An electron in a nanocrystal of tetrahedral symmetry with 16 facets

In nm, the crystal is cut out by x + y + z ≤ 8 and 2x + y + z ≤ 14, with their images under permutations of x, y and z and changes of two signs. Bound the lowest eigenvalue λ of the continuum −∇² with hard walls, and the confinement energy 38.1λ/m meV for an effective mass of m = 0.067 electron masses.

Bounds are rounded outwards (lower ones down, upper ones up). Gaps, percentages and energies in meV come from the printed bounds.

facet | copies | corners | area | distance from (0, 0, 0) | copies×area/distance
x + y + z = 8 | 4 | (6, 6, −4), (−4, 6, 6), (6, −4, 6) | 50√3 | 8√3/3 | 75
2x + y + z = 14 | 12 | (7, 7, −7), (6, 6, −4), (6, −4, 6), (7, −7, 7) | 12√6 | 7√6/3 | 432/7

The volume is 1600/3 + 672 = 3616/3, and a ball of that volume has a lower level (Faber–Krahn), so λ ≥ 0.2264. A trial state that is constant on scaled copies of the surface gives λ ≤ π²Σ(area/distance)/(3×volume) ≈ π²×136.71/(3×1205.3), at most 0.3732.

The section at height z or −z has the area S = 120 − 2z² for 0 ≤ z ≤ 4, 376/3 − 8z/3 − 5z²/3 for 4 ≤ z ≤ 6 and 196/3 + 112z/3 − 20z²/3 for 6 ≤ z ≤ 7. By Faber–Krahn in the plane it costs at least V = (2.4048255…)²π/S, so the lowest level of −f″ + Vf is a lower bound. With each slab's least V, integrate −f″ + Vf = 0.219f downwards from f(7) = 0:

down to z | largest S | V ≥ | −f′/f
6.8 | 10.93 | 1.66 | 5.10
6.4 | 31.20 | 0.582 | 1.75
6 | 49.33 | 0.368 | 1.07
5.6 | 58.13 | 0.312 | 0.775
5.2 | 66.40 | 0.273 | 0.608
4.8 | 74.13 | 0.245 | 0.498
4.4 | 81.33 | 0.223 | 0.416
4 | 88.00 | 0.206 | 0.352
3.6 | 94.08 | 0.193 | 0.300
3.2 | 99.52 | 0.182 | 0.254
2.8 | 104.3 | 0.174 | 0.214
2.4 | 108.5 | 0.167 | 0.178
2 | 112.0 | 0.162 | 0.145
1.6 | 114.9 | 0.158 | 0.114
1.2 | 117.1 | 0.155 | 0.084
0.8 | 118.7 | 0.153 | 0.056
0.4 | 119.7 | 0.151 | 0.028
0 | 120.0 | 0.151 | 0.00073

With no node and f still growing at the middle, λ ≥ 0.219. Among states even under x ↔ y and x ↔ −y, Liu's Crouzeix–Raviart bound (15908 faces) puts the first two levels above 0.270 and 0.465. Given the second, Lehmann–Goerisch turns each Ritz upper bound into a lower one, here with polynomials on 106 tetrahedra:

degree | functions | lower | upper | gap/upper | time
2 | 102 | 0.281 | 0.306 | 8.2% | 20 ms
3 | 385 | 0.29629 | 0.29672 | 0.14% | 40 ms
4 | 964 | 0.296514 | 0.296599 | 0.029% | 0.1 s
6 | 3434 | 0.2965642 | 0.2965736 | 0.0032% | 0.6 s

With 0.2965642 ≤ λ ≤ 0.2965736, the energy is 168.643 to 168.649 meV, of which Faber–Krahn proves 76% and the slices 74%. The lowest level that is odd under x ↔ y lies in [0.54980, 0.55062], by the same method, so it is 143.99 to 144.48 meV higher.